Two spinless fermions on a ring with a lattice of four wells

Two spinless fermions (ħ = m = 1) move in the continuum on a ring of circumference 12, with −6 ≤ x ≤ 6, in the potential v(x) = −0.2 cos(πx/1.5). They have the softened dipolar repulsion w(r) = 1/(r² + 1)^(3/2) along the chord r = (12/π)|sin(πΔx/12)|. E is the lowest level without flux. What does a flux Φ of half a quantum do?

Bounds, including those on w and one-particle levels, are rounded outwards (lower ones down, upper ones up). Gaps come from the printed numbers.

The lowest one-particle levels are:
Φ | orbital | free wavenumber | energy to first order in v | certified at least
0 | 1 | 0 | 0 + 0 | −0.0091
0 | 2, 3 | ±(1/6)π | 0.1371 + 0 ± 0 | 0.1250, 0.1250
0 | 4, 5 | ±(1/3)π | 0.5483 + 0 ± 0.1000 | 0.4460, 0.6459
½ | 1, 2 | ±(1/12)π | 0.0343 + 0 ± 0 | 0.0245, 0.0245
½ | 3, 4 | ±(1/4)π | 0.3084 + 0 ± 0 | 0.2881, 0.2881
Dropping w gives E ≥ −0.0091 + 0.1250 = 0.1159, and w ≥ w(12/π) ≥ 0.016 raises that to 0.1319.

A preliminary trial state gives E ≤ 0.16. Bazley's inequality w ≥ P[P(w + c)⁻¹P]⁻¹P − c holds for any projection P and shift c > 0. If P keeps the orbital products with energy under the cutoff 0.16 + c, all others stay at or above 0.16, and a finite matrix gives the bound. For the orbitals (1,2) alone, ⟨w⟩ ≈ 0.174 − 0.136 ≈ 0.038 would become 1/3.006 − 0.3 ≈ 0.033 at c = 0.3. The cutoff 0.46 keeps (1,2), (1,3), (1,4) and (2,3), where 1/(w + 0.3) ≈ [[3.006, 0, 0, 0], [0, 3.006, 0, 0], [0, 0, 2.778, 0], [0, 0, 0, 2.765]]. From unrounded entries and orbital energies, H becomes [[0.1486, 0, 0, 0], [0, 0.1486, 0, 0], [0, 0, 0.4970, 0], [0, 0, 0, 0.3117]], which gives 0.148.

Rayleigh–Ritz gives upper bounds, and gaps are relative to w's effect, 0.0349.
c | cutoff | states | lower | upper | gap | time
0.3 | 0.46 | 4 | 0.1485 | 0.1538 | 15% | 40 ms
1 | 1.16 | 10 | 0.15039 | 0.15124 | 2.4% | 40 ms
3 | 3.16 | 31 | 0.15074 | 0.15088 | 0.40% | 40 ms
10 | 10.16 | 114 | 0.1507769 | 0.1507800 | 0.0089% | 60 ms
So 0.1507769 ≤ E ≤ 0.1507800.

The same method encloses the other state.
state | bound without w | main orbitals and weight | lower | upper | minus E
lowest level at Φ = ½ | 0.0490 | degenerate | 0.0840125 | 0.0840157 | [−0.0667675, −0.0667612]
The flux lowers the ground state by between 0.0667612 and 0.0667675.

Other repulsions give:
w | ground state at Φ = 0 | at Φ = ½ | shift
0.1/(r² + 1)^(3/2) | [0.11967, 0.11968] | [0.05291, 0.05292] | [−0.06677, −0.06675]
0.25/(r² + 1)^(3/2) | [0.12516, 0.12517] | [0.05840, 0.05841] | [−0.06677, −0.06675]
0.5/(r² + 1)^(3/2) | [0.13401, 0.13402] | [0.06725, 0.06726] | [−0.06677, −0.06675]
1.5/(r² + 1)^(3/2) | [0.16653, 0.16654] | [0.09978, 0.09979] | [−0.06676, −0.06674]